Hydrogen in a spherical cavity with a screening cloud and a Robin wall: local-energy bounds

In atomic units, H = −½∇² − 1/r + 0.75 − 0.0625r² acts in the 3D continuum region r < 2, with ∂ψ/∂r = −0.25ψ at r = 2. The terms after the first two are the potential of a uniform cloud of charge −1 that fills the ball. Bound E, the lowest level with ℓ = 0, from both sides. Levels are counted within that sector.

Bounds are rounded outwards (lower ones down, upper ones up). Gaps come from the printed numbers.

Put r = 2x and write the radial function as f(x). On 0 < x < 1,
  Hf = [−x f″ − 2f′ − (4 − 6x + 2x³)f]/(8x).
The boundary condition is f′(1) = −½f(1). If f > 0 inside, E lies between the extremes of the local energy e = Hf/f (Barta). For e to stay finite, f needs f′(0) = −2f(0) (the cusp).

For f = a₀ + a₁x + a₂x² that means 2a₀ + a₁ = 0 and a₀ + 3a₁ + 5a₂ = 0, so f = 1 − 2x + x². It has a multiple zero at an end, and gives no two-sided bound.

Degree 3 allows:
  f = 7 − 14x + 14x² − 5x³,
  f′ = −14 + 28x − 15x²,
  f″ = 28 − 30x,
  8x·Hf = 14x − 80x² + 90x³ − 2x⁴ − 28x⁵ + 10x⁶,
  e = (7 − 40x + 45x² − x³ − 14x⁴ + 5x⁵)/(28 − 56x + 56x² − 20x³).
Expand both polynomials in x^j(1 − x)^(5 − j):
j | numerator | denominator | ratio
0 | 7 | 28 | 0.250
1 | −5 | 84 | −0.060
2 | −45 | 112 | −0.402
3 | −36 | 92 | −0.391
4 | −6 | 44 | −0.136
5 | 2 | 8 | 0.250
The denominators are positive, so f has no other zero and e is a weighted mean of the ratios. Rows 2 and 0 prove −0.402 ≤ E ≤ 0.250. Subdivision sharpens that to −0.241 ≤ E ≤ 0.251, with e least near x = 0.57.

Degree 7 does better:
  f = 281 − 562x + 685x² − 538x³ + 305x⁴ − 122x⁵ + 31x⁶ − 4x⁷,
  f′ = −562 + 1370x − 1614x² + 1220x³ − 610x⁴ + 186x⁵ − 28x⁶,
  f″ = 1370 − 3228x + 3660x² − 2440x³ + 930x⁴ − 168x⁵,
  8x·Hf = −176x + 344x² − 400x³ + 336x⁴ − 354x⁵ + 444x⁶ − 408x⁷ + 220x⁸ − 62x⁹ + 8x¹⁰,
  e = (−88 + 172x − 200x² + 168x³ − 177x⁴ + 222x⁵ − 204x⁶ + 110x⁷ − 31x⁸ + 4x⁹)/(1124 − 2248x + 2740x² − 2152x³ + 1220x⁴ − 488x⁵ + 124x⁶ − 16x⁷).
Expand both polynomials in x^j(1 − x)^(9 − j):
j | numerator | denominator | ratio
0 | −88 | 1124 | −0.078292
1 | −620 | 7868 | −0.078800
2 | −1992 | 25220 | −0.078985
3 | −3808 | 48500 | −0.078515
4 | −4825 | 61584 | −0.078348
5 | −4191 | 53496 | −0.078342
6 | −2486 | 31760 | −0.078275
7 | −972 | 12408 | −0.078337
8 | −228 | 2888 | −0.078947
9 | −24 | 304 | −0.078947
Rows 2 and 6, rounded outwards, prove −0.078985 ≤ E ≤ −0.078274.

The next level in the sector is Δ ≈ 1.90 higher. Polynomials fitted to flatten e about a numerical solution's energy, checked exactly, give:
degree | lower | upper | gap/Δ | seconds
4 | −0.13 | −0.02 | 0.058 | 0.01
6 | −0.07906 | −0.07816 | 4.7e-4 | 0.01
8 | −0.078604 | −0.078593 | 5.8e-6 | 0.01
10 | −0.07859869 | −0.07859851 | 9.5e-8 | 0.02

At E ≈ −0.07860 the eigenfunction's series begins 1 − 2x + 2.44x² − 1.92x³ + 1.09x⁴ − 0.436x⁵, and f/281 begins 1 − 2x + 2.44x² − 1.91x³ + 1.09x⁴ − 0.434x⁵. The printed f of degree 7 has ⟨r⟩ ≈ 1.295, against 1.295 for the eigenfunction (both uncertified). Its bounds are 3.7e-4 Δ apart, while its mean energy is only 2.7e-9 Δ above E (from unrounded values).

Local-energy bounds on the lowest level at four values of ℓ:
ℓ | lower | upper
0 | −0.0786 | −0.0785
1 | 0.6660 | 0.6661
2 | 1.5944 | 1.5945
3 | 2.7956 | 2.7957
So E lies below every level of ℓ = 1, 2 and 3.